Density-matrix bounds for H₃SiSiH₂ as the Si1–Si2 bond stretches, (5e, 5o)

The model geometry is Cs, with these bond lengths in Å: Si1–Si2 2.33; Si1–H1, Si1–H2 1.49; Si2–H3 1.49; Si2–H4, Si2–H5 1.49. Angles: H3–Si2–Si1 113°, H4–Si2–Si1 109°, H1–Si1–Si2 114°. Dihedrals: H3–Si2–Si1–H1 64°, H4–Si2–Si1–H1 −57°, H5–Si2–Si1–H1 −175°. From there Si1–Si2 is set to r = 2.33, 2.8, 3.4, 4, 4.7 and 5.8 Å, the pieces moving rigidly. At each point H is the Coulomb Hamiltonian of 5 electrons in the 5 natural orbitals of a ²A′ CASSCF/cc-pVDZ solution, with 14 inner orbitals (10 a′, 4 a″) kept full. This finite model is defined by its integrals in double precision, and its lower bounds say nothing about the continuum.

Orbitals at 2.33 Å (Cs labels; main atomic weights):
1 (a′): σ(Si1–Si2); Si1 3p 30%, Si2 3p 28%, Si2 3s 19%
2 (a′): σ(Si2–H3); H3 1s 49%, Si2 3p 40%
3 (a′): on Si1; Si1 3p 82%, Si1 3s 11%
4 (a′): σ*(Si2–H3); H3 1s 36%, Si2 3s 25%, Si2 3p 24%
5 (a′): σ*(Si1–Si2); Si2 3p 39%, Si1 3p 21%, Si1 3s 15%, non-valence 12%

E(r) is H's lowest doublet eigenvalue, in millihartree (mEh) from −580.723 hartree. The correlation energy will mean its depth below Φ, the high-spin determinant of these orbitals with most weight in that state. How do the lower bounds hold up along this path, and what do they prove about its shape?

Energy bounds are rounded outwards (lower ones down, upper ones up). The gaps and percentages that follow come from the printed numbers, and are rounded up where marked ≤.

⟨H⟩ is linear in the one- and two-electron density matrices (the moments), so its minimum under conditions that every state obeys is a lower bound, here certified in interval arithmetic. The minimizing moments are called the optimum. With annihilators a, occupations n = a†a and their total N, ⟨B†B⟩ ≥ 0 for any linear combination B of monomials aa (D), a†a† (Q) or a†a (G). For aaa (T1) or a†aa (T2), the three-electron terms cancel in ⟨B†B + BB†⟩ ≥ 0. With S_z = S = 1/2, the sum rules are ⟨X(N↑ − 3)⟩ = ⟨X(N↓ − 2)⟩ = ⟨XS₊⟩ = 0 for X = 1 or a†a.

Full CI gives the trial state Ψ (²A′), which is numerically exact, so the gaps below are the lower bounds' own slack.
r | natural occupations | weight of Φ | correlation energy | E ≤
2.33 Å | 1.98 1.98 1.00 0.02 0.01 | 0.98 | 23.1 | −22.892
2.8 Å | 1.98 1.95 1.00 0.05 0.02 | 0.97 | 29.9 | −5.863
3.4 Å | 1.98 1.85 1.00 0.15 0.02 | 0.91 | 44.9 | 35.466
4 Å | 1.98 1.89 1.00 0.11 0.02 | 0.92 | 37.3 | 55.898
4.7 Å | 1.98 1.90 1.00 0.10 0.02 | 0.94 | 35.5 | 55.202
5.8 Å | 1.98 1.90 1.00 0.10 0.02 | 0.94 | 35.6 | 54.884

Lower bounds, with each gap as a share of the correlation energy:
r | DQ | DQG | DQG+T1 | DQG+T1+T2
2.33 Å | −37.16 (62%) | −23.430 (2.3%) | −22.913 (0.091%) | −22.893 (≤ 0.0044%)
2.8 Å | −22.79 (57%) | −6.327 (1.6%) | −5.895 (0.11%) | −5.864 (≤ 0.0034%)
3.4 Å | −2.4 (84%) | 35.027 (0.98%) | 35.437 (0.065%) | 35.465 (≤ 0.0023%)
4 Å | 29.8 (70%) | 55.723 (0.47%) | 55.889 (0.024%) | 55.897 (≤ 0.0027%)
4.7 Å | 14.3 (115%) | 55.156 (0.13%) | 55.197 (0.014%) | 55.201 (≤ 0.0029%)
5.8 Å | −12.5 (189%) | 54.869 (0.042%) | 54.879 (0.014%) | 54.883 (≤ 0.0029%)
mean seconds | 0.1 | 0.2 | 0.4 | 2.2

Next is the DQG optimum, uncertified. An eigenvalue is the least value of a condition's mean square over B with coefficients of norm 1 (– if above −10⁻⁵).
r | DQG gap | largest difference from Ψ's occupations | T1 eigenvalue | T2 eigenvalue | gap closed by T1
2.33 Å | 0.538 | 0.0010 | −0.00094 | −0.0015 | 96%
2.8 Å | 0.464 | 0.0007 | −0.0010 | −0.0016 | 93%
3.4 Å | 0.439 | 0.0011 | −0.0013 | −0.0020 | 93%
4 Å | 0.175 | 0.0006 | −0.00097 | −0.0023 | 95%
4.7 Å | 0.046 | 0.0002 | −0.0030 | −0.0082 | 89%
5.8 Å | 0.015 | < 0.0001 | −0.0088 | −0.016 | 67%

At 2.33 Å, where the DQG gap is largest in mEh, Ψ has the leading weights |22100⟩ 0.981, |20120⟩ 0.0063, |02102⟩ 0.0032 (digits are occupations of that point's natural orbitals, in order). The DQG optimum violates T1, for example on orbitals 1 [σ(Si1–Si2)], 2 [σ(Si2–H3)], 4 [σ*(Si2–H3)] and 5 [σ*(Si1–Si2)]. Take B₁ = a₅↑a₂↓a₂↑, B₂ = a₅↑a₁↓a₁↑ and B₃ = a₄↑a₂↑a₁↓ (braces are anticommutators).
rounded mean of | Ψ | DQG
{B₁†, B₁} = n₂↑n₂↓n₅↑ + (1−n₂↑)(1−n₂↓)(1−n₅↑) = 1 − n₂↑ − n₂↓ − n₅↑ + n₂↑n₂↓ + n₂↑n₅↑ + n₂↓n₅↑ | 0.01206 | 0.01116
{B₂†, B₂} = n₁↑n₁↓n₅↑ + (1−n₁↑)(1−n₁↓)(1−n₅↑) | 0.00294 | 0.00340
{B₃†, B₃} = n₁↓n₂↑n₄↑ + (1−n₁↓)(1−n₂↑)(1−n₄↑) | 0.00182 | 0.00125
{B₁†, B₂} = [n₅↑ + (1−n₅↑)]a†₂↑a†₂↓a₁↓a₁↑ = a†₂↑a†₂↓a₁↓a₁↑ | 0.00226 | 0.00309
{B₁†, B₃} = −[n₂↑ + (1−n₂↑)]a†₂↓a†₅↑a₄↑a₁↓ = −a†₂↓a†₅↑a₄↑a₁↓ | −0.00109 | 0.00002
{B₂†, B₃} = −[n₁↓ + (1−n₁↓)]a†₁↑a†₅↑a₄↑a₂↑ = −a†₁↑a†₅↑a₄↑a₂↑ | −0.00197 | −0.00206
For B = B₁ − 3B₂ − 4B₃, the last column gives ⟨B†B + BB†⟩ = 0.01116 + 9×0.00340 + 16×0.00125 − 6×0.00309 − 8×0.00002 − 24×0.00206 = −0.00638, against 0.01552 in Ψ. Alone, this 3×3 block gives E ≥ −23.409, closing 3.9% of the gap.

That optimum also violates T2, for example on orbitals 1 [σ(Si1–Si2)], 4 [σ*(Si2–H3)] and 5 [σ*(Si1–Si2)]. Take B₁ = a†₅↑a₄↓a₁↑ and B₂ = a†₄↑a₄↓a₁↑.
rounded mean of | Ψ | DQG
{B₁†, B₁} = n₁↑n₄↓(1−n₅↑) + (1−n₁↑)(1−n₄↓)n₅↑ = n₅↑ + n₁↑n₄↓ − n₁↑n₅↑ − n₄↓n₅↑ | 0.01119 | 0.01027
{B₂†, B₂} = n₁↑(1−n₄↑)n₄↓ + (1−n₁↑)n₄↑(1−n₄↓) | 0.00225 | 0.00169
{B₁†, B₂} = −[n₁↑n₄↓ − (1−n₁↑)(1−n₄↓)]a†₄↑a₅↑ = (1 − n₁↑ − n₄↓)a†₄↑a₅↑ | 0.00441 | 0.00431
In the last column the cross term's size exceeds the Cauchy–Schwarz limit √(0.01027×0.00169) = 0.00417. For B = 2B₁ − 5B₂, ⟨B†B + BB†⟩ = 4×0.01027 + 25×0.00169 − 20×0.00431 = −0.00287, against 0.01281 in Ψ. Alone, this 2×2 block gains next to nothing.

One point's lower bound and another's upper bound enclose E(5.8 Å) − E(2.33 Å), which the trial energies put at 77.776.
conditions | at least | at most | width over that
DQG | 54.869 − (−22.892) = 77.761 | 54.884 − (−23.430) = 78.314 | 0.71%
DQG+T1 | 54.879 − (−22.892) = 77.771 | 54.884 − (−22.913) = 77.797 | 0.033%
DQG+T1+T2 | 54.883 − (−22.892) = 77.775 | 54.884 − (−22.893) = 77.777 | 0.0026%
DQ proves that 2.33 Å is the lowest of these points in this orbital space.